Lower bounds from smaller clusters, for charges (+5, −1, −2, −2) of masses (5, 5, 3, 1) in a plane

Four point charges move in a continuous plane, with H = Σ pᵢ²/2mᵢ + Σᵢ<ⱼ qᵢqⱼ/rᵢⱼ and ħ = 1. Particles 1 to 4 have charges +5, −1, −2, −2 and masses 5, 5, 3, 1. E is the bottom of the spectrum, at zero total momentum. Labels such as 12 name groups of particles. Bound E by splitting H.

Bounds are rounded outwards (lower ones down, upper ones up). Gaps, and percentages of them, come from the printed numbers.

If H is split into pieces, E is at least the sum of their ground energies. An attraction −g/r with kinetic energy νk²/2, where the momentum k is conjugate to the separation, has the ground energy −2g²/ν. An isolated pair has ν = 1/mᵢ + 1/mⱼ:
attracting pairs | g | ν | energy alone
12 | 5 | 0.4 | −125
13 | 10 | 8/15 | −375
14 | 10 | 1.2 | −500/3

Drop the repulsions (23, 24, 34) and divide each particle's kinetic energy equally among its attractions. Rounded down, the pairs get ν₁₂ = 4/15; ν₁₃ = 0.4; ν₁₄ = 16/15, so E ≥ −2[25/(4/15) + 100/0.4 + 100/(16/15)] = −875.0. Better, particle 1 gives 0.22 to 12 and 0.78 to 13. Then ν₁₂ = 0.244; ν₁₃ = 0.4893; ν₁₄ = 1, and E ≥ −2[25/0.244 + 100/0.4893 + 100/1] ≥ −813.7.

At zero total momentum p₁ can be eliminated, and any combination Σcₙpₙ with cⱼ − cᵢ = 1 (and c₁ = 0) is conjugate to the separation of i and j. A semidefinite program picks
k₁₂ = p₂ + 0.15p₃ + 0.21p₄, ν₁₂ = 0.352
k₁₃ = 0.27p₂ + p₃ + 0.25p₄, ν₁₃ = 0.519
k₁₄ = 0.08p₂ + 0.05p₃ + p₄, ν₁₄ = 1.146
To three decimals, Σνk² is 0.397p₂² + 0.53p₃² + 1.194p₄² + 0.395p₂·p₃ + 0.401p₂·p₄ + 0.396p₃·p₄, and twice the kinetic energy is 0.4p₂² + 0.533p₃² + 1.2p₄² + 0.4p₂·p₃ + 0.4p₂·p₄ + 0.4p₃·p₄. Unrounded, the latter minus the former is positive semidefinite. So E ≥ −2[25/0.352 + 100/0.519 + 100/1.146] ≥ −702.0.

A triple can also keep part of a repulsion. Each takes a positive part of the kinetic form, which fixes its three ν (rounded here, with their shares of the isolated values; the rest of each is spent in triples that lack that pair). Its energy is at least inf (hφ)/φ for its Hamiltonian h and any φ > 0 (Barta). Here log φ is a polynomial of 255 terms in compactified distances, and Bernstein expansions verify the infimum. With optimized shares:
123: potential −3.2/r₁₂ − 5.5/r₁₃ + 2/r₂₃, with ν₁₂ = 0.2376 (59%), ν₁₃ = 0.2940 (55%), ν₂₃ = 0.2466 (46%). Its pair 13 alone would have −205.8, and the triple is above −233.94.
124: potential −1.8/r₁₂ − 3.3/r₁₄ + 2/r₂₄, with ν₁₂ = 0.1525 (38%), ν₁₄ = 0.4411 (37%), ν₂₄ = 0.3669 (31%). Its pair 14 alone would have −49.38, and the triple is above −57.99.
134: potential −4.5/r₁₃ − 6.7/r₁₄ + 4/r₃₄, with ν₁₃ = 0.2386 (45%), ν₁₄ = 0.7492 (62%), ν₃₄ = 0.7079 (53%). Its pair 13 alone would have −169.7, and the triple is above −200.66.
So E ≥ −233.94 − 57.99 − 200.66 ≥ −492.6.

From above, 200 correlated Gaussians give E ≤ −484.9, in ball arithmetic. Relative to that energy:
pieces | E ≥ | gap | seconds
pairs, equal shares | −875.0 | 80% | –
pairs, tuned shares | −813.7 | 68% | –
pairs, mixed momenta | −702.0 | 45% | 0.02
triples | −492.6 | 1.6% | 79
Thus −492.6 ≤ E ≤ −484.9, from the row for triples. Triples close 96% of the gap that pairs leave.

The rest is uncertified. The triples' own trial energies add up to −489.4, so up to about 42% of their gap comes from bounding them, and the rest from the splitting. With the repulsions dropped, the best triples would give about −692. In the Gaussian state the repulsion is 59.0 (23), 29.4 (24) and 69.2 (34), or 73% of the pairs' gap of 217.1. Each triple's mean in that state exceeds its bound. The last column is the loss, relative to |E|, of the best splitting without that triple and its copies.
triple | mean | excess, over all copies | loss without it
123 | −231.35 | 2.59 | 15%
124 | −55.78 | 2.21 | 6.6%
134 | −197.80 | 2.86 | 18%

The relaxations' optimal ⟨1/r⟩, beside the Gaussian state's:
pairs | coupling | pairs' optimum | triples' optimum | Gaussians
12 | −5 | 56.8 | 40 | 39.6
13 | −10 | 77.1 | 72 | 72.0
14 | −10 | 34.9 | 21 | 20.9
23 | +2 | dropped | 28 | 29.5
24 | +2 | dropped | 14 | 14.7
34 | +4 | dropped | 17 | 17.3